Testing a trial state with one node for a sum of exponentials

(a) A particle in three dimensions has H = −∇² + V with V = −36e^(−2r) − e^(−3r) (ħ²/2m = 1). E₀ < E₁ < … are its levels among s states. On u = rψ, with u(0) = 0, H acts as −u″ + Vu. Put z = 1 − e^(−r) ∈ (0, 1), so that z′ = 1 − z and V = −37 + 75z − 39z² + z³. The state u = (z − 1/3)φ with φ = z e^(−2r) has as many nodes as the eigenfunction of E₁, and mean energy C. Prove or refute the claim E₁ ≤ C.
(b) As in (a), with V = −60e^(−2r) − e^(−3r) (which becomes −61 + 123z − 63z² + z³), u = (z − 3/10)φ in place of (z − 1/3)φ and φ = z e^(−3r).

Bounds are rounded outwards (lower ones down, upper ones up), and C is rounded towards E₁. Gaps and percentages come from the rounded numbers as printed.

(a) The variational principle covers the trial state only if it is orthogonal to the exact lowest state. Here u′/φ = −1/(3z) + 3 − 4z. Averaging over the normalized φ², ⟨zⁿ⁺¹⟩/⟨zⁿ⟩ = (n + 3)/(n + 7), so ⟨1/z²⟩ = 15, ⟨1/z⟩ = 3, ⟨z⟩ = 3/7, ⟨z²⟩ = 3/14, ⟨z³⟩ = 5/42, ⟨z⁴⟩ = 1/14 and ⟨z⁵⟩ = 1/22. Then
  norm = ⟨1/9 − 2z/3 + z²⟩ = 1/9 − 2/7 + 3/14 = 5/126
  kinetic = ⟨1/(9z²) − 2/z + 35/3 − 24z + 16z²⟩ = 5/3 − 6 + 35/3 − 72/7 + 24/7 = 10/21
  potential = ⟨−37/9 + 33z − 274z²/3 + 910z³/9 − 119z⁴/3 + z⁵⟩ = −37/9 + 99/7 − 137/7 + 325/27 − 17/6 + 1/22 = −604/2079
so C = (10/21 − 604/2079)/(5/126) = 772/165 > 4.67.

The Hulthén potential V₀ = −47/(5z) has levels eₙ = −(47/5 + (n + 1)²)²/(2n + 2)² while (n + 1)² < 47/5, and a continuum from −47/5. Since
  z(V − V₀ − 47/5) = 47/5 − 232z/5 + 75z² − 39z³ + z⁴ = (1 − z)[(z − 1/2)²(37 − z) + 3/20 + z/4] ≥ 0
min–max gives E₁ ≥ −4489/400 + 47/5 = −729/400.

A second Ritz value is always an upper bound. Take φ = z e^(−r/2) and the orthogonal χ = (z − 3/4)φ. Matrix elements are taken as (g, Hh) = ∫(g′h′ + Vgh). Averaging over the normalized φ², ⟨zⁿ⁺¹⟩/⟨zⁿ⟩ = (n + 3)/(n + 4), so ⟨1/z²⟩ = 3, ⟨1/z⟩ = 3/2, ⟨z⟩ = 3/4, ⟨z²⟩ = 3/5, ⟨z³⟩ = 1/2, ⟨z⁴⟩ = 3/7 and ⟨z⁵⟩ = 3/8. Then
  (φ, Hφ) = ⟨1/z² − 3/z − 139/4 + 75z − 39z² + z³⟩ = 3 − 9/2 − 139/4 + 225/4 − 117/5 + 1/2 = −29/10
  (φ, Hχ) = ⟨−3/(4z²) + 17/(4z) + 329/16 − 179z/2 + 417z²/4 − 159z³/4 + z⁴⟩ = −9/4 + 51/8 + 329/16 − 537/8 + 1251/20 − 159/8 + 3/7 = 373/560
  (χ, Hχ) = ⟨9/(16z²) − 75/(16z) − 467/64 + 1313z/16 − 2643z²/16 + 2145z³/16 − 81z⁴/2 + z⁵⟩ = 27/16 − 225/32 − 467/64 + 3939/64 − 7929/80 + 2145/32 − 243/14 + 3/8 = −11/70
  ‖χ‖² = ⟨9/16 − 3z/2 + z²⟩ = 9/16 − 9/8 + 3/5 = 3/80
The Ritz values solve (E + 29/10)(E + 88/21) = 139129/11760, so E₀ ≤ −1489/420 − √((271/420)² + 139129/11760) < −7.04 and E₁ ≤ −1489/420 + √((271/420)² + 139129/11760) < −0.04. That is less than C, so the claim is true here.

So −1.83 ≤ E₁ ≤ −0.04, a gap of 24% of the spacing E₁ − E₀ (7.37). Numerically (uncertified) E₁ ≈ −0.115. On the same scale the lower bound misses it by 23%, and the upper by 1.0%.

(b) Here u′/φ = −3/(10z) + 16/5 − 5z. Averaging over the normalized φ², ⟨zⁿ⁺¹⟩/⟨zⁿ⟩ = (n + 3)/(n + 9), so ⟨1/z²⟩ = 28, ⟨1/z⟩ = 4, ⟨z⟩ = 1/3, ⟨z²⟩ = 2/15, ⟨z³⟩ = 2/33, ⟨z⁴⟩ = 1/33 and ⟨z⁵⟩ = 7/429. Then
  norm = ⟨9/100 − 3z/5 + z²⟩ = 9/100 − 1/5 + 2/15 = 7/300
  kinetic = ⟨9/(100z²) − 48/(25z) + 331/25 − 32z + 25z²⟩ = 63/25 − 192/25 + 331/25 − 32/3 + 10/3 = 56/75
  potential = ⟨−549/100 + 4767z/100 − 14047z²/100 + 16089z³/100 − 318z⁴/5 + z⁵⟩ = −549/100 + 1589/100 − 14047/750 + 5363/550 − 106/55 + 7/429 = −26243/53625
so C = (56/75 − 26243/53625)/(7/300) = 7884/715 > 11.02.

The Hulthén potential V₀ = −13/z has levels eₙ = −(13 + (n + 1)²)²/(2n + 2)² while (n + 1)² < 13, and a continuum from −13. Since
  z(V − V₀ − 10) = 13 − 71z + 123z² − 63z³ + z⁴ = (z − 2/5)²[(1 − z)(306/5 − z) + 5201/900] + (5491/900)(z − 52/85)² ≥ 0
min–max gives E₁ ≥ −289/16 + 10 = −129/16.

Take φ = z e^(−r) and the orthogonal χ = (z − 3/5)φ. Averaging over the normalized φ², ⟨zⁿ⁺¹⟩/⟨zⁿ⟩ = (n + 3)/(n + 5), so ⟨1/z²⟩ = 6, ⟨1/z⟩ = 2, ⟨z⟩ = 3/5, ⟨z²⟩ = 2/5, ⟨z³⟩ = 2/7, ⟨z⁴⟩ = 3/14 and ⟨z⁵⟩ = 1/6. Then
  (φ, Hφ) = ⟨1/z² − 4/z − 57 + 123z − 63z² + z³⟩ = 6 − 8 − 57 + 369/5 − 126/5 + 2/7 = −354/35
  (φ, Hχ) = ⟨−3/(5z²) + 22/(5z) + 136/5 − 644z/5 + 804z²/5 − 318z³/5 + z⁴⟩ = −18/5 + 44/5 + 136/5 − 1932/25 + 1608/25 − 636/35 + 3/14 = 519/350
  (χ, Hχ) = ⟨9/(25z²) − 96/(25z) − 203/25 + 2457z/25 − 5557z²/25 + 4974z³/25 − 321z⁴/5 + z⁵⟩ = 54/25 − 192/25 − 203/25 + 7371/125 − 11114/125 + 9948/175 − 963/70 + 1/6 = −863/2625
  ‖χ‖² = ⟨9/25 − 6z/5 + z²⟩ = 9/25 − 18/25 + 2/5 = 1/25
The Ritz values solve (E + 354/35)(E + 863/105) = 269361/4900, so E₀ ≤ −55/6 − √((199/210)² + 269361/4900) < −16.64 and E₁ ≤ −55/6 + √((199/210)² + 269361/4900) = √98554/42 − 55/6 < −1.69. That is less than C, so the claim is true here.

So −8.07 ≤ E₁ ≤ −1.69, a gap of 43% of the spacing E₁ − E₀ (15.0). Numerically (uncertified) E₁ ≈ −2.371. On the same scale the lower bound misses it by 38%, and the upper by 4.5%.